Free energy of a spin-1/2 Heisenberg cluster on a 3×4 square grid

Quantum spins a, b, c, d, e, f, g, h, i, j, k, l of size 1/2 have H = ΣJ S·S′ = −(a·b + a·e + b·c + c·d + d·h + e·i + f·g + h·l + i·j + j·k + k·l) + b·f + c·g + e·f + f·j + g·h + g·k. With ħ and Boltzmann's constant 1, bound F = −T ln Z at T = 1.

Bounds are rounded outwards (lower ones down, upper ones up), and the gaps between them come from the printed numbers.

There are 2¹² = 4096 states. With X = S(S + 1) = 3/4, the means mₙ of Hⁿ over them are m₁ = 0, m₂ = ΣJ²XX′/3 = (11×(3/4)² + 6×(3/4)²)/3 = 51/16 and, with no triangles, m₃ = −ΣJ³XX′/6 = −(−11×(3/4)² + 6×(3/4)²)/6 = 15/32. Exact integer traces give the next ones as 7317/256, 3435/256, 1631127/4096, 3093573/8192.

Adding angular momenta, −b·(a + c) ≥ −1/2, −e·(a + i) ≥ −1/2, f·(b + e + j) ≥ −5/4, −d·(c + h) ≥ −1/2, g·(c + h + k) ≥ −5/4, −f·g ≥ −1/4, −l·(h + k) ≥ −1/2 and −j·(i + k) ≥ −1/2, so H ≥ −21/4. Likewise −b·(a + c) ≤ 1, −e·(a + i) ≤ 1, f·(b + e + j) ≤ 3/4, −d·(c + h) ≤ 1, g·(c + h + k) ≤ 3/4, −f·g ≤ 3/4, −l·(h + k) ≤ 1 and −j·(i + k) ≤ 1, so H ≤ 29/4.

Z/4096 is the mean over the spectrum of φ(x) = exp(−x), whose derivatives alternate in sign. A Gauss, Radau or Lobatto rule replaces the spectrum by a few weighted nodes with the same first K moments. It fixes none, one or both of those two ends as nodes, and the others are the roots of an orthogonal polynomial. By Hermite's remainder it overestimates Z if it has a node at −21/4, and otherwise underestimates it.
K = 2: Radau gives (17/164) φ(−21/4) + (147/164) φ(17/28) ≈ 19.75 + 0.49, so F ≥ −11.326.
   Radau gives (841/892) φ(−51/116) + (51/892) φ(29/4) ≈ 1.463 + 4×10⁻⁵, so F ≤ −8.698.
K = 3: Lobatto gives (73/1120) φ(−21/4) + 0.9089 φ(21/124) + (57/2195) φ(29/4) ≈ 12.42 + 0.77 + 2×10⁻⁵, so F ≥ −10.898.
   Gauss, from the roots of 272x² − 40x − 867, gives 0.5206 φ((5 − 2√3691)/68) + 0.4794 φ((5 + 2√3691)/68) ≈ 2.888 + 0.075, so F ≤ −9.403.
K = 4: Radau, from the roots of 4560x² − 6152x − 11207, gives 0.0226740 φ(−21/4) + 0.646933 φ(−1.0321) + 0.330393 φ(2.3812) ≈ 4.321 + 1.816 + 0.031, so F ≥ −10.138.
   Radau, from the roots of 52560x² + 37688x − 147567, gives 0.4073 φ(−2.072) + 0.5858 φ(1.355) + 0.006913 φ(29/4) ≈ 3.234 + 0.151 + 5×10⁻⁶, so F ≤ −9.537.
K = 5: Lobatto, from the roots of 735504x² − 362856x − 1914227, gives 0.015519 φ(−21/4) + 0.54726 φ(−1.3853) + 0.4338 φ(1.879) + 0.003392 φ(29/4) ≈ 2.957 + 2.187 + 0.066 + 2×10⁻⁶, so F ≥ −9.969.
   Gauss, from the roots of 6656x³ − 2800x² − 59272x + 5805, gives 0.1993 φ(−2.832) + 0.6417 φ(0.09759) + 0.1590 φ(3.155) ≈ 3.384 + 0.582 + 0.007, so F ≤ −9.697.
K = 6: Radau, from the roots of x³ − 2.166465x² − 6.549761x + 5.162735, gives 0.007728 φ(−21/4) + 0.32936 φ(−2.1064) + 0.5660 φ(0.6827) + 0.09692 φ(3.590) ≈ 1.473 + 2.707 + 0.286 + 0.003, so F ≥ −9.815.
   Radau, from the roots of x³ + 0.81365x² − 8.0200x − 2.5933, gives 0.14368 φ(−3.1186) + 0.61352 φ(−0.31713) + 0.2415 φ(2.622) + 0.001291 φ(29/4) ≈ 3.2493 + 0.8425 + 0.0175 + 9×10⁻⁷, so F ≤ −9.731.

Twenty traces took 27 s. Gaps are relative to −T ln 4096 − F, which is 1.45 at the last row's midpoint, and some odd K are skipped.
K | F ≥ | F ≤ | gap
6 | −9.815 | −9.731 | 5.8%
7 | −9.788 | −9.758 | 2.1%
8 | −9.7718 | −9.7637 | 0.56%
9 | −9.7692 | −9.7668 | 0.17%
10 | −9.76790 | −9.76735 | 0.038%
12 | −9.767631 | −9.767604 | 0.0019%
14 | −9.76761774 | −9.76761680 | 6.5×10⁻⁵%
For the lower bound at K = 6, the bond-by-bond floor −29/4 gives −9.915, and the floor −4.90 from a certified diagonalization gives −9.803.

The susceptibility has χT = tr M²e^(−H/T)/Z, with M = ΣSᶻ. The same rules bound that trace, on the spectrum weighted by M², and it is divided by the opposite bound on Z. The mean of M² over all states is ΣX/3 = 3, that of M²H is (2/9)ΣJXX′ = −5/8, and higher powers of H give 67/8, −653/128, 17741/256, −144285/2048. With K = 12:
T | F ≥ | F ≤ | χT ≥ | χT ≤
4 | −33.664 | −33.663 | 3.121 | 3.122
2 | −17.404 | −17.403 | 3.192 | 3.193
1 | −9.768 | −9.767 | 3.335 | 3.336
1/2 | −6.633 | −6.624 | 4.02 | 4.14
1/4 | −5.66 | −5.49 | 3.20 | 9.24